Delsarte–Yudin bounds for 220 particles on the sphere S⁶ with the Riesz repulsion 1/r²

N = 220 classical particles lie on the unit sphere in ℝ⁷, and r is the chord between two. The energy E sums 1/r² over all 24090 pairs, and E₀ is its minimum.

Bounds are rounded outwards (lower ones down, upper ones up). Gaps come from the printed bounds, and shares of the gap are rounded so that they add up.

With t = x·y = 1 − r²/2, a pair has f(t) = 1/(2 − 2t). The zonal polynomials of S⁶ are P₁ = t, P₂ = (7t² − 1)/6, P₃ = (3t³ − t)/2, P₄ = (33t⁴ − 18t² + 1)/16, P₅ = (143t⁵ − 110t³ + 15t)/48, P₆ = (143t⁶ − 143t⁴ + 33t² − 1)/32, … By the addition theorem, each structure factor S_k = 1 + (1/110) Σ_pairs P_k(t) is a sum of squares. For h = Σ c_k P_k,
E = 24200 c₀ − 110 h(1) + Σ_pairs (f − h) + 110 Σ_(k≥1) c_k S_k,
so E₀ ≥ 24200 c₀ − 110 h(1) if h ≤ f and c₁, c₂, … ≥ 0.

Where should h touch f? The uniform moments are ⟨t^j⟩ = 0, 1/7, 0, 1/21, 0, 5/231, 0, 5/429, … If S₁ to S_m vanished, a particle's 219 partners would have Σ t^j = 220⟨t^j⟩ − 1 = −1, 213/7, −1, 199/21, −1, 79/21, −1, 61/39, … up to j = m. Rule m, the Gauss or Radau quadrature for these sums, puts w partners at each root t of a polynomial. As f's derivatives are nonnegative, its Hermite interpolant there is an h ≤ f. Each has c_k ≥ 0, and proves E₀ ≥ 110 Σ w f. The last column is the rule's own 1 + Σ w P_(m+1)(t), which no real configuration can make negative. All entries are calculated from the unrounded t and w.
m | polynomial | t (w) | f(t) | lower bound | S_(m+1)
1 | 219t + 1 | −0.005 (219) | 0.4977 | 11990 | −35
2 | (t + 1)(763t − 103) | −1 (26.93), 0.135 (192.07) | 0.2500, 0.5780 | 12953 | −38
3 | 742t² + 21t − 103 | −0.387 (106.69), 0.359 (112.31) | 0.3605, 0.7797 | 13862 | −11
4 | (t + 1)(927t² − 164t − 103) | −1 (5.88), −0.256 (126.81), 0.433 (86.31) | 0.2500, 0.3980, 0.8823 | 14089 | −11
5 | 555t³ + 63t² − 171t − 7 | −0.595 (42.36), −0.041 (120.9), 0.522 (55.74) | 0.3134, 0.4805, 1.047 | 14270.3 | −3.3
6 | (t + 1)(1353t³ − 117t² − 369t + 13) | −1 (1.56), −0.499 (58.43), 0.035 (112.15), 0.550 (46.85) | 0.2500, 0.3336, 0.5181, 1.112 | 14309.8 | −2.0
7 | 891t⁴ + 462t³ − 360t² − 126t + 13 | −0.773 (10.12), −0.394 (65.38), 0.085 (100.9), 0.563 (42.59) | 0.2820, 0.3587, 0.5465, 1.145 | 14322.4 | 2.1
At m = 8, the rule has a root outside (−1, 1). Rule 7 has S₉ = 4.1, S₁₀ = −0.18, S₁₁ = −1.4, S₁₂ = 1.7, S₁₃ = 1.6.

For an explicit h of degree 5, round the nodes to −0.6, −0.6, 0, 0, 0.5, 0.5 (doubled where h is tangent). Calculated unrounded and shown to 5 decimals, f's divided differences are
order 0: 0.3125, 0.3125, 0.5, 0.5, 1, 1
order 1: 0.19531, 0.3125, 0.5, 1, 2
order 2: 0.19531, 0.3125, 1, 2
order 3: 0.19531, 0.625, 2
order 4: 0.39063, 1.25
order 5: 0.78125
h = 0.3125 + 0.19531(t + 0.6) + 0.19531(t + 0.6)² + 0.19531(t + 0.6)²t + 0.39063(t + 0.6)²t² + 0.78125(t + 0.6)²t²(t − 0.5)
= 0.5 + 0.5t + 0.42969t² + 0.47656t³ + 0.9375t⁴ + 0.78125t⁵
= 0.60603 + 0.77723 P₁ + 0.80662 P₂ + 0.71835 P₃ + 0.45455 P₄ + 0.26224 P₅.
Here f − h = (t + 0.6)²t²(t − 0.5)² f⁽⁶⁾(ξ)/720 ≥ 0, h(1) = 3.625 and E₀ ≥ 14267.

Rule 7 violates S₁₀ ≥ 0. Linear programs go further, with h ≤ f proved in interval arithmetic.
degree | k > 7 held at S_k ≈ 0 | nearest shells t (w) with w ≥ 0.01, uncertified | lower bound | next S_k ≤ −0.002 (k ≤ 24) | seconds
10 | 10 | −0.391 (65.24), 0.086 (100.61), 0.563 (42.54) | 14322.5 | S₁₁ = −1.5 | 0.06
11 | 10, 11 | −0.207 (40.85), 0.114 (87.61), 0.566 (41.39) | 14324.2 | – | 0.06

The best of 267 numerical descents has, numerically, 82 kinds of site, with t from −1 to 0.742. Its verified energy gives 14324.2 ≤ E₀ ≤ 14338.0. Random positions average 15056.3, so the correlation energy (the amount that the upper bound saves) is 718.3. Relative to the correlation energy, the gap is 327% at degree 1, 193% at 2, 66% at 3, 35% at 4, 9.4% at 5, 3.9% at 6, 2.2% at 7, 2.2% at 10 and 1.9% at 11.

Of the remaining gap of 13.8, Σ (f − h) supplies 82.3% (all shares are uncertified, and from unrounded values). Here the trial's pairs are assigned to the relaxed optimum's nearest shell in t:
r | partners, relaxed | partners, trial | share of gap
0.931 | 41.4 | 44.98 | 45.5%
1.331 | 87.6 | 78.15 | 7.0%
1.554 | 40.9 | 50.64 | 0.8%
1.725 | 43.3 | 43.44 | 2.3%
1.909 | 5.85 | 1.8 | 26.7%
The S_k supply 17.7%. Forbidding P_k at degree 11 adds the last column to the relative gap. A 0 means zero within the solvers' tolerance.
k | c_k | relaxed S_k | trial S_k | share of gap | loss
1 | 0.806 | 0 | 0 | 0% | 823%
2 | 0.903 | 0 | 8.8×10⁻⁵ | 0.1% | 280%
3 | 0.874 | 0 | 0 | 0% | 152%
4 | 0.716 | 0 | 0.0028 | 1.6% | 56%
5 | 0.486 | 0 | 0 | 0% | 27%
6 | 0.248 | 0 | 0.075 | 14.9% | 6.0%
7 | 0.0843 | 0 | 0 | 0% | 1.2%
8 | 0 | 2.6 | 4.0 | 0% | 0
9 | 0 | 3.1 | 0 | 0% | 0
10 | 0.000910 | 0 | 1.5 | 1.1% | 0.0002%
11 | 0.0150 | 0 | 0 | 0% | 0.24%

No slack term can exceed the gap, so a ground state has every r ≥ 0.23 (by interval bounds on the last f − h; the trial's least is 0.718) and S₁ ≤ 13.8/(110c₁) ≤ 0.16, or |Σx| ≤ 6.0.